Ground-state bootstrap of three coupled Kerr oscillators with two-photon driving

Bosonic modes a, b and c have, with no cut-off on the number of quanta,
  H = a†²a² − a†a − 0.25(a†² + a²) + b†²b² − b†b − 0.25(b†² + b²) + c†²c² − c†c − 0.25(c†² + c²) − (a†b + b†a) − (b†c + c†b).
Bound its lowest eigenvalue E₀ on both sides.

Bounds, including derived ones, are rounded outwards (lower ones down, upper ones up). Widths and growth factors come from the printed numbers.

Means are taken in a ground state, averaged over (a, b, c) → (−a, −b, −c), (a, c) → (c, a) and complex conjugation, so they are real. The equations of motion are
  [a, H] = 2a†a² − 0.5a† − a − b
  [b, H] = 2b†b² − a − 0.5b† − b − c
  [c, H] = 2c†c² − b − 0.5c† − c
Stationarity, ⟨[O, H]⟩ = 0, gives
  O = a²: 4⟨a†a³⟩ − ⟨a†a⟩ − 2⟨ab⟩ − 0.5 = 0
  O = a†b: −2⟨a†b†a²⟩ + 2⟨b†²ab⟩ − ⟨a†a⟩ − ⟨c†a⟩ + ⟨b†b⟩ = 0
  O = ab: 2⟨a†a²b⟩ + 2⟨b†ab²⟩ − ⟨a²⟩ − 2⟨ab⟩ − ⟨b†a⟩ − ⟨ac⟩ − ⟨b²⟩ = 0
  O = b²: 4⟨b†b³⟩ − 2⟨ab⟩ − ⟨b†b⟩ − 2⟨bc⟩ − 0.5 = 0
  O = c²: 4⟨c†c³⟩ − 2⟨bc⟩ − ⟨c†c⟩ − 0.5 = 0
No operator lowers the ground energy, so ⟨O†[H, O]⟩ ≥ 0:
  O = a: −2⟨a†²a²⟩ + 0.5⟨a²⟩ + ⟨a†a⟩ + ⟨b†a⟩ ≥ 0
  O = a†: 2⟨a†²a²⟩ − 0.5⟨a²⟩ + 3⟨a†a⟩ − ⟨b†a⟩ − 1 ≥ 0
  O = b: −2⟨b†²b²⟩ + ⟨b†a⟩ + 0.5⟨b²⟩ + ⟨b†b⟩ + ⟨c†b⟩ ≥ 0
  O = b†: 2⟨b†²b²⟩ − ⟨b†a⟩ − 0.5⟨b²⟩ + 3⟨b†b⟩ − ⟨c†b⟩ − 1 ≥ 0
  O = a†a: ⟨a²⟩ + ⟨b†a⟩ ≥ 0
  O = a†b: 2⟨a†²b†a²b⟩ − 2⟨a†b†²ab²⟩ + ⟨a†b†a²⟩ − 0.5⟨b†a²b⟩ + 0.5⟨a†ab²⟩ + 4⟨a†b†ab⟩ + ⟨a†c†ab⟩ − ⟨b†²ab⟩ − 2⟨b†²b²⟩ + ⟨b†a⟩ + 0.5⟨b²⟩ + ⟨c†b⟩ ≥ 0

By themselves, squares O†O with O above degree 2 add nothing, since their leading terms can't cancel. They count in the rows that impose both ⟨O†O⟩ ≥ 0 and ⟨O†[H, O]⟩ ≥ 0. The table has the least and greatest ⟨H⟩ that the constraints allow, for all O up to a degree, from exactly checked semidefinite duals. The width between them is relative to 1.30, the best upper bound's gain over the best coherent state, whose energy is about −6.131.

constraints | free moments | lower | upper | width | seconds
squares only | 46 | −7.60 | none | — | 0.06
both, degree 2 | 81 | −7.57 | −1.35 | 4.8 | 0.2
both, degree 3 | 272 | −7.476 | −6.18 | 1.0 | 10

A trial state with 18 oscillator states a mode gives E₀ ≤ −7.433. With constraints left out at degree 3, each bound's distance from the opposite end of the best interval, [−7.476, −7.433], grows by the factor in brackets:

restriction | lower | upper
O above degree 2 only annihilates | −7.55 (×2.7) | −1.46 (×4.6)
O above degree 2 has at most one creation operator | −7.514 (×1.9) | −1.96 (×4.3)
no O above degree 2 mixes modes | −7.55 (×2.7) | −2.35 (×4.0)
⟨O†[H, O]⟩ ≥ 0 only to degree 2, stationarity kept | −7.484 (×1.2) | −2.09 (×4.2)
⟨O†O⟩ only to degree 2 | −7.526 (×2.2) | −4.95 (×1.9)

With ⟨H⟩ at most the trial state's energy, the constraints bound other means, beside uncertified values.

mean of | certified at degree 3 | an optimum with squares only
a†a | [1.510, 1.592] | 1.57
b†b | [1.836, 1.927] | 1.90
a†²a² | [1.44, 1.65] | 1.56
a†² + a² | [1.91, 2.12] | 2.06
a†b + b†a | [3.12, 3.30] | 3.26
a†b† + ab | [2.53, 2.84] | 2.76
a†b†ab | [2.59, 2.87] | 2.79

The best coherent state, rounded to a = 1.1, b = 1.3 and c = 1.1, gives E₀ ≤ −6.100. The ratio ⟨a†²a²⟩/⟨a†a⟩² is in [0.56, 0.73], so the number distribution is narrower than Poisson's.